16 + 7 + 3 unequal charges on the sphere S² with the logarithmic repulsion −ln r

26 classical particles lie on the unit sphere in ℝ³: 16 of kind A with charge q = 1, 7 of kind B with charge q = 2 and 3 of kind C with charge q = 6. A pair at chord distance r has the energy qq′ times −ln r. Enclose the lowest total energy E₀.

Bounds are rounded outwards (lower ones down, upper ones up). Unless stated otherwise, gaps come from the printed bounds.

With t = x·y = 1 − r²/2, two unit charges have f(t) = −½ ln(2 − 2t). The zonal polynomials of S² are P₁ = t, P₂ = (3t² − 1)/2, P₃ = (5t³ − 3t)/2, P₄ = (35t⁴ − 30t² + 3)/8, … By the addition theorem, Σ_ij z_i z_j P_k(t_ij) ≥ 0 for any weights z.

First take z = q. Then any h = Σ c_k P_k ≤ f with c₁, c₂, … ≥ 0 gives E₀ ≥ [2304c₀ − 152h(1)]/2, as Σq = 48 and Σq² = 152. That is the Delsarte–Yudin problem for M = 288/19 ≈ 15.158 equal particles. If their low multipoles vanished, a particle's partners would have Σ t^j = M⟨t^j⟩ − 1, with the uniform average ⟨t^j⟩, that is −1, 4.0526, −1, 2.0316, −1, 1.1654, … The best h of degree m touches f at the nodes t of their Gauss or Radau rule, with weights w, and proves 76 Σ w f. The table uses the unrounded t and w.
m | t (w) | f(t) | lower bound
1 | −0.071 (14.16) | −0.3807 | −409.7
2 | −1 (3.48), 0.232 (10.68) | −0.6931, −0.2146 | −357.4
3 | −0.620 (6.83), 0.441 (7.33) | −0.5879, −0.05572 | −336.1
4 | −1 (1.45), −0.384 (6.83), 0.521 (5.88) | −0.6931, −0.5089, 0.02194 | −330.6
5 | −0.833 (3.17), −0.210 (5.83), 0.556 (5.16) | −0.6496, −0.4420, 0.05961 | −329.08

A single h touches f at the same t for all pairs, whatever their charges. Instead give pairs of the kinds a and b their own h_ab = c_ab + Σ G_k[a, b] P_k ≤ f. If the matrices G_k are positive semidefinite, each multipole term T_k = ½ Σ_ij q_i q_j G_k[a_i, a_j] P_k(t_ij) is nonnegative, and E is a constant plus Σ_pairs qq′(f − h_ab) + Σ T_k. A certificate of degree 3, checked in interval arithmetic, is
h_AA = −0.24545 + 0.649 P₁ + 0.2575 P₂ + 0.1186 P₃
h_AB = −0.24526 + 0.6394 P₁ + 0.2475 P₂ + 0.1038 P₃
h_AC = −0.25176 + 0.5999 P₁ + 0.2024 P₂ + 0.061 P₃
h_BB = −0.24582 + 0.6301 P₁ + 0.2381 P₂ + 0.091 P₃
h_BC = −0.25425 + 0.5911 P₁ + 0.1947 P₂ + 0.0535 P₃
h_CC = −0.26757 + 0.5546 P₁ + 0.1593 P₂ + 0.0315 P₃
The G_k pass an exact positivity test, with determinants 5.2×10⁻⁹, 4.8×10⁻⁹, 7.9×10⁻¹⁰. The constant is qq′c_ab for each pair, less ½q² Σ_k G_k[a, a] for each particle:
E₀ ≥ 120 × (−0.24545) + 224 × (−0.24526) + 288 × (−0.25176) + 84 × (−0.24582) + 252 × (−0.25425) + 108 × (−0.26757) − 8 × 1.0251 − 14 × 0.9592 − 54 × 0.7454 = −332.39776.

Semidefinite programs give the best certificates. The middle columns are the dual optimum's nearest shell with at least 0.05 partners, as t (partners), and are uncertified.
degree | A around A | A around B | A around C | B around B | B around C | C around C | lower bound | seconds
1 | 0.026 (15) | 0.005 (16) | −0.09 (16) | −0.017 (6) | −0.114 (7) | −0.22 (2) | −408.3 | 0.09
2 | 0.364 (12.3) | 0.334 (12.01) | 0.198 (11.1) | 0.304 (5.14) | 0.162 (4.79) | −0.001 (2) | −355.3 | 0.2
3 | 0.603 (9.11) | 0.567 (7.43) | 0.376 (7.62) | 0.53 (3.42) | 0.334 (3.96) | 0.12 (1.41) | −332.36 | 0.2
6 | 0.804 (4.98) | 0.751 (3.26) | 0.499 (5.53) | 0.695 (2.07) | 0.43 (3.56) | 0.129 (0.9) | −320.80 | 0.5
9 | 0.855 (2.7) | 0.778 (3.52) | 0.559 (4.87) | 0.693 (2.28) | 0.449 (1.74) | 0.165 (1.55) | −319.464 | 0.8
15 | 0.854 (2.28) | 0.787 (3.31) | 0.562 (5.99) | 0.708 (1.54) | 0.461 (2.49) | 0.169 (0.19) | −319.3669 | 1.5
24 | 0.854 (2.16) | 0.787 (3.41) | 0.562 (6.19) | 0.708 (1.47) | 0.46 (2.48) | 0.169 (0.09) | −319.3658 | 3.0

The best of 800 numerical descents (point group C1) has its nearest pairs in these ranges (up to four in a row).
pairs | t (partners) | energy of all such pairs
A around A | 0.88 to 0.82 (2.63), 0.75 to 0.73 (0.25), 0.63 to 0.06 (4.25), −8×10⁻⁶ to −1 (7.88) | −23.0558
A around B | 0.81 to 0.74 (3.14), 0.49 to 0.33 (2.71), 0.24 to −0.09 (3), −0.18 to −0.51 (3.29) | −56.0286
A around C | 0.6 to 0.53 (4.33), 0.15 to −0.01 (4.67), −0.12 to −0.18 (1.67), −0.37 to −0.43 (2) | −86.9580
B around B | 0.73 to 0.69 (1.43), 0.31 to 0.25 (1.14), 0.16 (0.29), −0.23 to −0.24 (0.57) | −22.3502
B around C | 0.48 to 0.43 (3), −0.03 (0.33), −0.17 to −0.2 (0.67), −0.3 to −0.31 (0.67) | −79.3418
C around C | 0.17 (0.67), −0.33 (0.67), −0.98 (0.67) | −51.5689
So −319.3658 ≤ E₀ ≤ −319.3033. Relative to the correlation energy (the 111.5 saved over random positions), the gap is 8.8% with a single h of degree 5, and with matrices 80% at degree 1, 32% at 2, 12% at 3, 1.3% at 6, 0.14% at 9, 0.057% at 15 and 0.056% at 24.

From unrounded values, the last gap comes from f − h on AA pairs (20%), f − h on AB pairs (11%), T₉ (9%), T₁₀ (8%) and other terms, each no larger (52% in all). In the degree-24 certificate, the top eigenvectors of G₁, G₂, …, times the charges, weight a C 5.36, 4.2, 2.71, 1.14, −0.22, −1.15, −1.48, −1.15 times as much as an A, against the charge ratio 6.